# Completing a square for each off-diagonal term: 2 electrons in 4 orbitals of BeO at 2.15 Å

BeO, with its nuclei 2.15 Å apart along z. We keep 2 electrons in 4 localized RHF/cc-pVTZ orbitals, and freeze the other 10. Filled in the mean field: 1 = σ(Be–O). Empty: 2 = px(Be), 3 = py(Be), 4 = pz(Be).

H = Σ h_pq E_pq + ½ Σ (pq|rs) (E_pq E_rs − δ_qr E_ps), where E_pq = a†_p↑ a_q↑ + a†_p↓ a_q↓. It is defined by these rounded integrals, in units of 10 millihartree, with h_pq = h_qp and (pq|rs) = (qp|rs) = (rs|pq). Any others are zero.
h11 = −72, h22 = −52, h33 = −52, h44 = −50, h14 = −3
(11|11) = 36, (11|22) = 33, (11|33) = 33, (11|44) = 34, (22|22) = 36, (22|33) = 32, (22|44) = 33, (33|33) = 36, (33|44) = 33, (44|44) = 37
(12|12) = 6, (13|13) = 6, (14|14) = 6, (23|23) = 2, (24|24) = 2, (34|34) = 2
(11|14) = 3, (22|14) = 1, (33|14) = 1

Proved bounds are rounded outwards, the gaps between them come from the printed numbers, and a number after “at most” is rounded up. Means, estimates and other approximate numbers below are rounded one at a time, so a list of them can miss its exact total in the last digit, and one that shows as zero may just be small. The bounds and gains that are used to compare choices come from unrounded coefficients, so a proof with rounded ones can differ from them. Choices that are combined are tuned again together, so their gains do not simply add.

The aim is to bound the lowest energy E with one up and one down electron from below, by using the Cauchy–Schwarz inequality to trade every term that moves electrons for terms that only count them.

## A trial state

H is small enough to diagonalize numerically, so we use the ground state and its energy to choose a short trial state, allowing up to nine configurations and 30 determinants in all. For an upper bound, mix these configurations, where |2000⟩ means a†_1↑ a†_1↓ acting on the vacuum, and so on:
φ1 = |2000⟩
φ2 = |0200⟩ + |0020⟩
φ3 = |0002⟩
The determinant |2000⟩ has the energy −2·72 + 36 = −108. By the Slater–Condon rules, the lower triangle of ⟨φi|H + 108|φj⟩ is
φ1: 0
φ2: 12, 84
φ3: 6, 4, 45
Take ψ = 50 φ1 − 7 φ2 − 6 φ3. Then ⟨ψ|H + 108|ψ⟩ = −5928 and ⟨ψ|ψ⟩ = 2634, so E ≤ −108 − 5928/2634 ≤ −110.25.

## The terms to pay for

Write a1 = a_1↑ and b1 = a_1↓, x1 = a1†a1 and y1 = b1†b1 for their occupations, x1′ = 1 − x1, and so on. Let D be the part of H that is diagonal in these occupations. The ground state can be taken even or odd under reversing all spins. Then a term and its mirror image have the same mean, so we add their coefficients, and we average over each determinant and its mirror image. Measured from −108, D has the values
|2000⟩ 0, |↑↓00⟩ 17, |↑0↓0⟩ 17, |↑00↓⟩ 20, |0↑↓0⟩ 36, |0↑0↓⟩ 39, |00↑↓⟩ 39, |0200⟩ 40, |0020⟩ 40, |0002⟩ 45

The amplitude of a single hop can depend on the other occupations. Wherever the hop can act, we can rewrite it by using x + x′ = 1 and the fixed numbers of electrons: the x add up to 1 and the y add up to 1. We choose the form whose pieces will be cheapest, which usually means factors that are rarely 1 in ψ:
a4†a1: −6 + 6 y1 + 2 x2 + 2 y2 + 2 x3 + 2 y3 becomes −4 y2 − 4 y3 − 6 y4

The rest of H is then Σ t (X + X†), with these terms.

| term | X | t | 2t ⟨X⟩ in ψ |
| --- | --- | --- | --- |
| 1 | a1†b2†b1a2 | 6 | 0.00 |
| 2 | a1†b3†b1a3 | 6 | 0.00 |
| 3 | a1†b4†b1a4 | 6 | 0.00 |
| 4 | a2†b2†b1a1 | 6 | −1.59 |
| 5 | a2†b3†b2a3 | 2 | 0.00 |
| 6 | a2†b4†b2a4 | 2 | 0.00 |
| 7 | a3†b3†b1a1 | 6 | −1.59 |
| 8 | a3†b3†b2a2 | 2 | 0.07 |
| 9 | a3†b4†b3a4 | 2 | 0.00 |
| 10 | a4†b4†b1a1 | 6 | −1.37 |
| 11 | a4†b4†b2a2 | 2 | 0.06 |
| 12 | a4†b4†b3a3 | 2 | 0.06 |
| 13 | y2a4†a1 | −4 | 0.00 |
| 14 | y3a4†a1 | −4 | 0.00 |
| 15 | y4a4†a1 | −6 | 0.00 |

## Choosing how to factor each term

If X = ±A†B, and α and β are positive with αβ ≥ t², then
α A†A + β B†B + t (X + X†) = (αA ± tB)†(αA ± tB)/α + (β − t²/α) B†B ≥ 0.
So the term can be traded for −α A†A − β B†B, which is diagonal. In a state where these two have the means p and q, the best ratio is α/β = q/p, and the trade costs 2|t| √(pq). We want the factoring with the smallest pq, among those with at most two fermion operators in each factor. To estimate p and q, use ψ, adding 0.001 to the probability of every determinant, without normalizing again, so that none is free.

Term 4, a2†b2†b1a1:
(b2a2)†(b1a1): ⟨x2y2⟩ ≈ 0.0196 and ⟨x1y1⟩ ≈ 0.9501, which costs about 1.64
−(b1†a2)†(b2†a1): ⟨x2y1′⟩ ≈ 0.0216 and ⟨x1y2′⟩ ≈ 0.9521, which costs about 1.72
(a1†a2)†(b2†b1): ⟨x1′x2⟩ ≈ 0.0226 and ⟨y1y2′⟩ ≈ 0.9531, which costs about 1.76
(b1†b2)†(a2†a1): ⟨y1′y2⟩ ≈ 0.0226 and ⟨x1x2′⟩ ≈ 0.9531, which costs about 1.76
−(a1†b2)†(a2†b1): ⟨x1′y2⟩ ≈ 0.0216 and ⟨x2′y1⟩ ≈ 0.9521, which costs about 1.72
(a1†b1†)†(a2†b2†): ⟨x1′y1′⟩ ≈ 0.060 and ⟨x2′y2′⟩ ≈ 0.990, which costs about 2.92
Take (b2a2)†(b1a1).

Term 7, a3†b3†b1a1:
(b3a3)†(b1a1): ⟨x3y3⟩ ≈ 0.0196 and ⟨x1y1⟩ ≈ 0.9501, which costs about 1.64
−(b1†a3)†(b3†a1): ⟨x3y1′⟩ ≈ 0.0216 and ⟨x1y3′⟩ ≈ 0.9521, which costs about 1.72
(a1†a3)†(b3†b1): ⟨x1′x3⟩ ≈ 0.0226 and ⟨y1y3′⟩ ≈ 0.9531, which costs about 1.76
(b1†b3)†(a3†a1): ⟨y1′y3⟩ ≈ 0.0226 and ⟨x1x3′⟩ ≈ 0.9531, which costs about 1.76
−(a1†b3)†(a3†b1): ⟨x1′y3⟩ ≈ 0.0216 and ⟨x3′y1⟩ ≈ 0.9521, which costs about 1.72
(a1†b1†)†(a3†b3†): ⟨x1′y1′⟩ ≈ 0.060 and ⟨x3′y3′⟩ ≈ 0.990, which costs about 2.92
Take (b3a3)†(b1a1).

Term 8, a3†b3†b2a2:
(b3a3)†(b2a2): ⟨x3y3⟩ ≈ 0.020 and ⟨x2y2⟩ ≈ 0.020, which costs about 0.08
−(b2†a3)†(b3†a2): ⟨x3y2′⟩ ≈ 0.022 and ⟨x2y3′⟩ ≈ 0.022, which costs about 0.09
(a2†a3)†(b3†b2): ⟨x2′x3⟩ ≈ 0.023 and ⟨y2y3′⟩ ≈ 0.023, which costs about 0.09
(b2†b3)†(a3†a2): ⟨y2′y3⟩ ≈ 0.023 and ⟨x2x3′⟩ ≈ 0.023, which costs about 0.09
−(a2†b3)†(a3†b2): ⟨x2′y3⟩ ≈ 0.022 and ⟨x3′y2⟩ ≈ 0.022, which costs about 0.09
(a2†b2†)†(a3†b3†): ⟨x2′y2′⟩ ≈ 0.990 and ⟨x3′y3′⟩ ≈ 0.990, which costs about 3.96
Take (b3a3)†(b2a2).

Term 15, y4a4†a1:
(b4a4)†(b4a1): ⟨x4y4⟩ ≈ 0.015 and ⟨x1y4⟩ ≈ 0.001, which costs about 0.05
−(a1†b4)†(a4†b4): ⟨x1′y4⟩ ≈ 0.0167 and ⟨x4′y4⟩ ≈ 0.0030, which costs about 0.08
(y4)†(a4†a1): ⟨y4⟩ ≈ 0.0177 and ⟨x1x4′⟩ ≈ 0.9531, which costs about 1.56
(a1†a4)†(y4): ⟨x1′x4⟩ ≈ 0.0177 and ⟨y4⟩ ≈ 0.0177, which costs about 0.21
Take (b4a4)†(b4a1).

## Balancing the squares

Factor the other terms by the same rule. The bound will be the lowest value of what is left of D, so no determinant may be lowered too far. Each proof is tuned with a small margin for rounding and a slight preference for small α and β, which can lower its bound a little. With the ratios that suit ψ, |0002⟩ would be left at about −9.5. Shifting the ratios numerically, to make the lowest value as high as possible, gives these.

| term | t | X | α A†A | β B†B | slack in ψ |
| --- | --- | --- | --- | --- | --- |
| 1 | 6 | (b2a1)†(b1a2) | 6 x1y2 | 6 x2y1 | 0.00 |
| 2 | 6 | (b3a1)†(b1a3) | 6 x1y3 | 6 x3y1 | 0.00 |
| 3 | 6 | (b4a1)†(b1a4) | 6 x1y4 | 6 x4y1 | 0.00 |
| 4 | 6 | (b2a2)†(b1a1) | 38.7 x2y2 | 0.94 x1y1 | 0.02 |
| 5 | 2 | (b3a2)†(b2a3) | 2 x2y3 | 2 x3y2 | 0.00 |
| 6 | 2 | (b4a2)†(b2a4) | 2 x2y4 | 2 x4y2 | 0.00 |
| 7 | 6 | (b3a3)†(b1a1) | 38.7 x3y3 | 0.94 x1y1 | 0.02 |
| 8 | 2 | (b3a3)†(b2a2) | 2 x3y3 | 2 x2y2 | 0.15 |
| 9 | 2 | (b4a3)†(b3a4) | 2 x3y4 | 2 x4y3 | 0.00 |
| 10 | 6 | (b4a4)†(b1a1) | 42.1 x4y4 | 0.86 x1y1 | 0.02 |
| 11 | 2 | (b4a4)†(b2a2) | 2.17 x4y4 | 1.85 x2y2 | 0.13 |
| 12 | 2 | (b4a4)†(b3a3) | 2.17 x4y4 | 1.85 x3y3 | 0.13 |
| 13 | −4 | (b2a4)†(b2a1) | 4 x4y2 | 4 x1y2 | 0.00 |
| 14 | −4 | (b3a4)†(b3a1) | 4 x4y3 | 4 x1y3 | 0.00 |
| 15 | −6 | (b4a4)†(b4a1) | 1.09 x4y4 | 33.3 x1y4 | 0.01 |

What is left of D is
|2000⟩ −2.74, |↑↓00⟩ 9, |↑0↓0⟩ 9, |↑00↓⟩ −2.65, |0↑↓0⟩ 34, |0↑0↓⟩ 35, |00↑↓⟩ 35, |0200⟩ −2.55, |0020⟩ −2.55, |0002⟩ −2.53
Its lowest value gives E ≥ −108 − 2.74 = −110.74. That is at most 0.49 below the upper bound. The slacks in the table account for 0.48, and determinants that are left above the lowest for 0.01.

## Looking for better squares

No ratios can do much better with these squares, because they can't rule out a mixture of determinants with about these probabilities, each including its mirror image, in which the terms lower the energy by as much as the squares allow:
|2000⟩ 0.935, |↑00↓⟩ 0.0012, |0200⟩ 0.022, |0020⟩ 0.022, |0002⟩ 0.019
These are rounded, and any under 0.000001 are left out, so they may not add up to exactly 1.

A new square can help only if it rules that mixture out.
- Another factoring can help only if its pq is smaller for the mixture.
- Putting 1 = a†a + aa† between A† and B, for any spin orbital, gives factors with one more fermion operator, which lower fewer determinants.
- A square of two products lets its term lower the energy, whatever its sign in ψ. If the term doesn't really lower the energy, add a third product that cancels the other two on ψ. Its cross terms change other terms' coefficients.

For each term, we scan all the other factorings, and all the ways to insert 1 just once in its present factoring, to find which cost least for the mixture. We also scan the terms' factors for a third product that cancels well. The candidates are the most promising few of each kind, judged by their costs and by the terms' signs in ψ.

With the best unrounded ratios, the squares so far give about −110.70. Here are the candidates that the scan picks, with costs from the unrounded probabilities, and each with the rise from that when all the ratios are balanced again (computed, not proved).
1. Factor some of term 1 as −(b1†a1)†(b2†a2). Its cost for the mixture goes from 0.00 to 0.00. Rise: 0.00.
2. Factor some of term 2 as −(b1†a1)†(b3†a3). Its cost for the mixture goes from 0.00 to 0.00. Rise: 0.00.
3. Square b3a3 + b2a2 + 0.28 b1a1 for term 8. That term's full cost for the mixture is 0.09, and it contributes 0.07 in ψ. Rise: 0.16.
4. Square b4a4 + b2a2 + 0.26 b1a1 for term 11. That term's full cost for the mixture is 0.08, and it contributes 0.06 in ψ. Rise: 0.15.
5. Square b4a4 + b3a3 + 0.26 b1a1 for term 12. That term's full cost for the mixture is 0.08, and it contributes 0.06 in ψ. Rise: 0.15.
We add them in turn, largest rise first, and keep up to four that each gain more than 0.03 plus 6% of the gap to the upper bound, both alone and on top of those already kept. If together they close less than 15% of that gap, we keep none.
Take candidates 3, 4 and 5, for a bound of about −110.28.

We scan again, and try two candidates, but none raises the bound by as much as 0.01 (computed, not proved).

## The improved proof

With |A|² = A†A, subtract
2|b3a3 + b2a2 + 0.28 b1a1|², which takes 2 x3y3 + 2 x2y2 + 0.1568 x1y1 from D
3.5|b4a4 + b2a2 + 0.26 b1a1|², which takes 3.5 x4y4 + 3.5 x2y2 + 0.2366 x1y1 from D
3.5|b4a4 + b3a3 + 0.26 b1a1|², which takes 3.5 x4y4 + 3.5 x3y3 + 0.2366 x1y1 from D
That leaves t = 4.53 for term 4, t = 4.53 for term 7, t = 0 for term 8, t = 4.18 for term 10, t = −1.5 for term 11 and t = −1.5 for term 12.

| term | t | X | α A†A | β B†B | slack in ψ |
| --- | --- | --- | --- | --- | --- |
| 1 | 6 | (b2a1)†(b1a2) | 6 x1y2 | 6 x2y1 | 0.00 |
| 2 | 6 | (b3a1)†(b1a3) | 6 x1y3 | 6 x3y1 | 0.00 |
| 3 | 6 | (b4a1)†(b1a4) | 6 x1y4 | 6 x4y1 | 0.00 |
| 4 | 4.53 | (b2a2)†(b1a1) | 35 x2y2 | 0.59 x1y1 | 0.01 |
| 5 | 2 | (b3a2)†(b2a3) | 2 x2y3 | 2 x3y2 | 0.00 |
| 6 | 2 | (b4a2)†(b2a4) | 2 x2y4 | 2 x4y2 | 0.00 |
| 7 | 4.53 | (b3a3)†(b1a1) | 35 x3y3 | 0.59 x1y1 | 0.01 |
| 9 | 2 | (b4a3)†(b3a4) | 2 x3y4 | 2 x4y3 | 0.00 |
| 10 | 4.18 | (b4a4)†(b1a1) | 35 x4y4 | 0.5 x1y1 | 0.00 |
| 11 | −1.5 | (b4a4)†(b2a2) | 1.64 x4y4 | 1.38 x2y2 | 0.00 |
| 12 | −1.5 | (b4a4)†(b3a3) | 1.64 x4y4 | 1.38 x3y3 | 0.00 |
| 13 | −4 | (b2a4)†(b2a1) | 4 x4y2 | 4 x1y2 | 0.00 |
| 14 | −4 | (b3a4)†(b3a1) | 4 x4y3 | 4 x1y3 | 0.00 |
| 15 | −6 | (b4a4)†(b4a1) | 1.12 x4y4 | 32.4 x1y4 | 0.02 |

What is left of D is
|2000⟩ −2.31, |↑↓00⟩ 9, |↑0↓0⟩ 9, |↑00↓⟩ −2.2, |0↑↓0⟩ 34, |0↑0↓⟩ 35, |00↑↓⟩ 35, |0200⟩ −1.88, |0020⟩ −1.88, |0002⟩ −1.4
Its lowest value gives E ≥ −108 − 2.31 = −110.31. That is at most 0.06 below the upper bound. The slacks in the table account for 0.04, the squares of three products for 0.00, and determinants that are left above the lowest for 0.03. Rounding accounts for the remaining −0.01.

## Result

So −110.31 ≤ E ≤ −110.25 is proved for this Hamiltonian. The window is 0.06 wide (about 0.60 millihartree), against the 2.25 by which the upper bound lies below the lowest determinant. Diagonalizing in floating point gives E ≈ −110.27, which isn't part of the proof.

# The same method for three empty orbitals and one lone pair of BeO at 3.15 Å

BeO, with its nuclei 3.15 Å apart along z. We keep 2 electrons in 4 localized RHF/cc-pVTZ orbitals, and freeze the other 10. Filled in the mean field: 1 = s(Be). Empty: 2 = px(Be), 3 = py(Be), 4 = pz(Be).

H = Σ h_pq E_pq + ½ Σ (pq|rs) (E_pq E_rs − δ_qr E_ps), where E_pq = a†_p↑ a_q↑ + a†_p↓ a_q↓. It is defined by these rounded integrals, in units of 10 millihartree, with h_pq = h_qp and (pq|rs) = (qp|rs) = (rs|pq). Any others are zero.
h11 = −66, h22 = −52, h33 = −52, h44 = −52, h14 = −1
(11|11) = 34, (11|22) = 34, (11|33) = 34, (11|44) = 34, (22|22) = 36, (22|33) = 33, (22|44) = 33, (33|33) = 36, (33|44) = 33, (44|44) = 37
(12|12) = 7, (13|13) = 7, (14|14) = 7, (23|23) = 2, (24|24) = 2, (34|34) = 2
(11|14) = 1

The aim is to bound the lowest energy E with one up and one down electron from below, by using the Cauchy–Schwarz inequality to trade every term that moves electrons for terms that only count them.

## A trial state

H is small enough to diagonalize numerically, so we use the ground state and its energy to choose a short trial state, allowing up to nine configurations and 30 determinants in all. For an upper bound, mix these configurations, where |2000⟩ means a†_1↑ a†_1↓ acting on the vacuum, and so on:
φ1 = |2000⟩
φ2 = |0200⟩ + |0020⟩
φ3 = |0002⟩
The determinant |2000⟩ has the energy −2·66 + 34 = −98. By the Slater–Condon rules, the lower triangle of ⟨φi|H + 98|φj⟩ is
φ1: 0
φ2: 14, 64
φ3: 7, 4, 31
Take ψ = 50 φ1 − 9 φ2 − 9 φ3. Then ⟨ψ|H + 98|ψ⟩ = −10557 and ⟨ψ|ψ⟩ = 2743, so E ≤ −98 − 10557/2743 ≤ −101.84.

## The terms to pay for

The ground state can be taken even or odd under reversing all spins. Then a term and its mirror image have the same mean, so we add their coefficients, and we average over each determinant and its mirror image. Measured from −98, D has the values
|2000⟩ 0, |↑↓00⟩ 14, |↑0↓0⟩ 14, |↑00↓⟩ 14, |0↑↓0⟩ 27, |0↑0↓⟩ 27, |00↑↓⟩ 27, |0200⟩ 30, |0020⟩ 30, |0002⟩ 31

The amplitude of a single hop can depend on the other occupations. Wherever the hop can act, we can rewrite it by using x + x′ = 1 and the fixed numbers of electrons: the x add up to 1 and the y add up to 1. We choose the form whose pieces will be cheapest, which usually means factors that are rarely 1 in ψ:
a4†a1: −2 + 2 y1 becomes −2 y2 − 2 y3 − 2 y4

The rest of H is then Σ t (X + X†), with these terms.

| term | X | t | 2t ⟨X⟩ in ψ |
| --- | --- | --- | --- |
| 1 | a1†b2†b1a2 | 7 | 0.00 |
| 2 | a1†b3†b1a3 | 7 | 0.00 |
| 3 | a1†b4†b1a4 | 7 | 0.00 |
| 4 | a2†b2†b1a1 | 7 | −2.30 |
| 5 | a2†b3†b2a3 | 2 | 0.00 |
| 6 | a2†b4†b2a4 | 2 | 0.00 |
| 7 | a3†b3†b1a1 | 7 | −2.30 |
| 8 | a3†b3†b2a2 | 2 | 0.12 |
| 9 | a3†b4†b3a4 | 2 | 0.00 |
| 10 | a4†b4†b1a1 | 7 | −2.30 |
| 11 | a4†b4†b2a2 | 2 | 0.12 |
| 12 | a4†b4†b3a3 | 2 | 0.12 |
| 13 | y2a4†a1 | −2 | 0.00 |
| 14 | y3a4†a1 | −2 | 0.00 |
| 15 | y4a4†a1 | −2 | 0.00 |

## Choosing how to factor each term

Term 4, a2†b2†b1a1:
(b2a2)†(b1a1): ⟨x2y2⟩ ≈ 0.0305 and ⟨x1y1⟩ ≈ 0.9124, which costs about 2.34
−(b1†a2)†(b2†a1): ⟨x2y1′⟩ ≈ 0.0325 and ⟨x1y2′⟩ ≈ 0.9144, which costs about 2.41
(a1†a2)†(b2†b1): ⟨x1′x2⟩ ≈ 0.0335 and ⟨y1y2′⟩ ≈ 0.9154, which costs about 2.45
(b1†b2)†(a2†a1): ⟨y1′y2⟩ ≈ 0.0335 and ⟨x1x2′⟩ ≈ 0.9154, which costs about 2.45
−(a1†b2)†(a2†b1): ⟨x1′y2⟩ ≈ 0.0325 and ⟨x2′y1⟩ ≈ 0.9144, which costs about 2.41
(a1†b1†)†(a2†b2†): ⟨x1′y1′⟩ ≈ 0.0976 and ⟨x2′y2′⟩ ≈ 0.9795, which costs about 4.33
Take (b2a2)†(b1a1).

Term 7, a3†b3†b1a1:
(b3a3)†(b1a1): ⟨x3y3⟩ ≈ 0.0305 and ⟨x1y1⟩ ≈ 0.9124, which costs about 2.34
−(b1†a3)†(b3†a1): ⟨x3y1′⟩ ≈ 0.0325 and ⟨x1y3′⟩ ≈ 0.9144, which costs about 2.41
(a1†a3)†(b3†b1): ⟨x1′x3⟩ ≈ 0.0335 and ⟨y1y3′⟩ ≈ 0.9154, which costs about 2.45
(b1†b3)†(a3†a1): ⟨y1′y3⟩ ≈ 0.0335 and ⟨x1x3′⟩ ≈ 0.9154, which costs about 2.45
−(a1†b3)†(a3†b1): ⟨x1′y3⟩ ≈ 0.0325 and ⟨x3′y1⟩ ≈ 0.9144, which costs about 2.41
(a1†b1†)†(a3†b3†): ⟨x1′y1′⟩ ≈ 0.0976 and ⟨x3′y3′⟩ ≈ 0.9795, which costs about 4.33
Take (b3a3)†(b1a1).

Term 8, a3†b3†b2a2:
(b3a3)†(b2a2): ⟨x3y3⟩ ≈ 0.031 and ⟨x2y2⟩ ≈ 0.031, which costs about 0.12
−(b2†a3)†(b3†a2): ⟨x3y2′⟩ ≈ 0.033 and ⟨x2y3′⟩ ≈ 0.033, which costs about 0.13
(a2†a3)†(b3†b2): ⟨x2′x3⟩ ≈ 0.0335 and ⟨y2y3′⟩ ≈ 0.0335, which costs about 0.13
(b2†b3)†(a3†a2): ⟨y2′y3⟩ ≈ 0.0335 and ⟨x2x3′⟩ ≈ 0.0335, which costs about 0.13
−(a2†b3)†(a3†b2): ⟨x2′y3⟩ ≈ 0.033 and ⟨x3′y2⟩ ≈ 0.033, which costs about 0.13
(a2†b2†)†(a3†b3†): ⟨x2′y2′⟩ ≈ 0.979 and ⟨x3′y3′⟩ ≈ 0.979, which costs about 3.92
Take (b3a3)†(b2a2).

Term 15, y4a4†a1:
(b4a4)†(b4a1): ⟨x4y4⟩ ≈ 0.031 and ⟨x1y4⟩ ≈ 0.001, which costs about 0.02
−(a1†b4)†(a4†b4): ⟨x1′y4⟩ ≈ 0.033 and ⟨x4′y4⟩ ≈ 0.003, which costs about 0.04
(y4)†(a4†a1): ⟨y4⟩ ≈ 0.0335 and ⟨x1x4′⟩ ≈ 0.9154, which costs about 0.70
(a1†a4)†(y4): ⟨x1′x4⟩ ≈ 0.0335 and ⟨y4⟩ ≈ 0.0335, which costs about 0.13
Take (b4a4)†(b4a1).

## Balancing the squares

Factor the other terms by the same rule. With the ratios that suit ψ, |0200⟩ would be left at about −12.3. Shifting the ratios numerically, to make the lowest value as high as possible, gives these.

| term | t | X | α A†A | β B†B | slack in ψ |
| --- | --- | --- | --- | --- | --- |
| 1 | 7 | (b2a1)†(b1a2) | 7 x1y2 | 7 x2y1 | 0.00 |
| 2 | 7 | (b3a1)†(b1a3) | 7 x1y3 | 7 x3y1 | 0.00 |
| 3 | 7 | (b4a1)†(b1a4) | 7 x1y4 | 7 x4y1 | 0.00 |
| 4 | 7 | (b2a2)†(b1a1) | 30.7 x2y2 | 1.6 x1y1 | 0.07 |
| 5 | 2 | (b3a2)†(b2a3) | 2 x2y3 | 2 x3y2 | 0.00 |
| 6 | 2 | (b4a2)†(b2a4) | 2 x2y4 | 2 x4y2 | 0.00 |
| 7 | 7 | (b3a3)†(b1a1) | 30.7 x3y3 | 1.6 x1y1 | 0.07 |
| 8 | 2 | (b3a3)†(b2a2) | 2 x3y3 | 2 x2y2 | 0.24 |
| 9 | 2 | (b4a3)†(b3a4) | 2 x3y4 | 2 x4y3 | 0.00 |
| 10 | 7 | (b4a4)†(b1a1) | 31.3 x4y4 | 1.57 x1y1 | 0.06 |
| 11 | 2 | (b4a4)†(b2a2) | 2.04 x4y4 | 1.97 x2y2 | 0.24 |
| 12 | 2 | (b4a4)†(b3a3) | 2.04 x4y4 | 1.97 x3y3 | 0.24 |
| 13 | −2 | (b2a4)†(b2a1) | 2 x4y2 | 2 x1y2 | 0.00 |
| 14 | −2 | (b3a4)†(b3a1) | 2 x4y3 | 2 x1y3 | 0.00 |
| 15 | −2 | (b4a4)†(b4a1) | 0.18 x4y4 | 23 x1y4 | 0.01 |

What is left of D is
|2000⟩ −4.77, |↑↓00⟩ 6, |↑0↓0⟩ 6, |↑00↓⟩ −4.5, |0↑↓0⟩ 25, |0↑0↓⟩ 24, |00↑↓⟩ 24, |0200⟩ −4.67, |0020⟩ −4.67, |0002⟩ −4.56
Its lowest value gives E ≥ −98 − 4.77 = −102.77. That is at most 0.93 below the upper bound. The slacks in the table account for 0.93, and determinants that are left above the lowest for 0.01. Rounding accounts for the remaining −0.01.

## Looking for better squares

No ratios can do much better with these squares, because they can't rule out a mixture of determinants with about these probabilities, each including its mirror image, in which the terms lower the energy by as much as the squares allow:
|2000⟩ 0.867, |↑00↓⟩ 0.00062, |0200⟩ 0.045, |0020⟩ 0.045, |0002⟩ 0.043
These are rounded, and any under 0.000001 are left out, so they may not add up to exactly 1.

With the best unrounded ratios, the squares so far give about −102.74. Here are the candidates that the scan picks, with costs from the unrounded probabilities, and each with the rise from that when all the ratios are balanced again (computed, not proved).
1. Factor some of term 1 as −(b1†a1)†(b2†a2). Its cost for the mixture goes from 0.00 to 0.00. Rise: 0.00.
2. Factor some of term 2 as −(b1†a1)†(b3†a3). Its cost for the mixture goes from 0.00 to 0.00. Rise: 0.00.
3. Square b3a3 + b2a2 + 0.36 b1a1 for term 8. That term's full cost for the mixture is 0.18, and it contributes 0.12 in ψ. Rise: 0.32.
4. Square b4a4 + b2a2 + 0.36 b1a1 for term 11. That term's full cost for the mixture is 0.18, and it contributes 0.12 in ψ. Rise: 0.31.
5. Square b4a4 + b3a3 + 0.36 b1a1 for term 12. That term's full cost for the mixture is 0.18, and it contributes 0.12 in ψ. Rise: 0.31.
Take candidates 3, 4 and 5, for a bound of about −101.86.

We scan again, and try two candidates, but none raises the bound by as much as 0.01 (computed, not proved).

## The improved proof

With |A|² = A†A, subtract
2|b3a3 + b2a2 + 0.36 b1a1|², which takes 2 x3y3 + 2 x2y2 + 0.2592 x1y1 from D
6.5|b4a4 + b2a2 + 0.36 b1a1|², which takes 6.5 x4y4 + 6.5 x2y2 + 0.8424 x1y1 from D
6.5|b4a4 + b3a3 + 0.36 b1a1|², which takes 6.5 x4y4 + 6.5 x3y3 + 0.8424 x1y1 from D
That leaves t = 3.94 for term 4, t = 3.94 for term 7, t = 0 for term 8, t = 2.32 for term 10, t = −4.5 for term 11 and t = −4.5 for term 12.

| term | t | X | α A†A | β B†B | slack in ψ |
| --- | --- | --- | --- | --- | --- |
| 1 | 7 | (b2a1)†(b1a2) | 7 x1y2 | 7 x2y1 | 0.00 |
| 2 | 7 | (b3a1)†(b1a3) | 7 x1y3 | 7 x3y1 | 0.00 |
| 3 | 7 | (b4a1)†(b1a4) | 7 x1y4 | 7 x4y1 | 0.00 |
| 4 | 3.94 | (b2a2)†(b1a1) | 20 x2y2 | 0.78 x1y1 | 0.01 |
| 5 | 2 | (b3a2)†(b2a3) | 2 x2y3 | 2 x3y2 | 0.00 |
| 6 | 2 | (b4a2)†(b2a4) | 2 x2y4 | 2 x4y2 | 0.00 |
| 7 | 3.94 | (b3a3)†(b1a1) | 20 x3y3 | 0.78 x1y1 | 0.01 |
| 9 | 2 | (b4a3)†(b3a4) | 2 x3y4 | 2 x4y3 | 0.00 |
| 10 | 2.32 | (b4a4)†(b1a1) | 12 x4y4 | 0.45 x1y1 | 0.00 |
| 11 | −4.5 | (b4a4)†(b2a2) | 4.56 x4y4 | 4.45 x2y2 | 0.00 |
| 12 | −4.5 | (b4a4)†(b3a3) | 4.56 x4y4 | 4.45 x3y3 | 0.00 |
| 13 | −2 | (b2a4)†(b2a1) | 2 x4y2 | 2 x1y2 | 0.00 |
| 14 | −2 | (b3a4)†(b3a1) | 2 x4y3 | 2 x1y3 | 0.00 |
| 15 | −2 | (b4a4)†(b4a1) | 0.2 x4y4 | 21 x1y4 | 0.01 |

What is left of D is
|2000⟩ −3.954, |↑↓00⟩ 6, |↑0↓0⟩ 6, |↑00↓⟩ −3.5, |0↑↓0⟩ 25, |0↑0↓⟩ 24, |00↑↓⟩ 24, |0200⟩ −2.95, |0020⟩ −2.95, |0002⟩ −3.32
Its lowest value gives E ≥ −98 − 3.954 = −101.954. That is at most 0.12 below the upper bound. The slacks in the table account for 0.03, the squares of three products for 0.00, and determinants that are left above the lowest for 0.08. Rounding accounts for the remaining 0.01.

## Result

So, rounding outwards, −101.96 ≤ E ≤ −101.84 is proved for this Hamiltonian. The window is 0.12 wide (about 1.2 millihartree), against the 3.84 by which the upper bound lies below the lowest determinant. Diagonalizing in floating point gives E ≈ −101.85, which isn't part of the proof.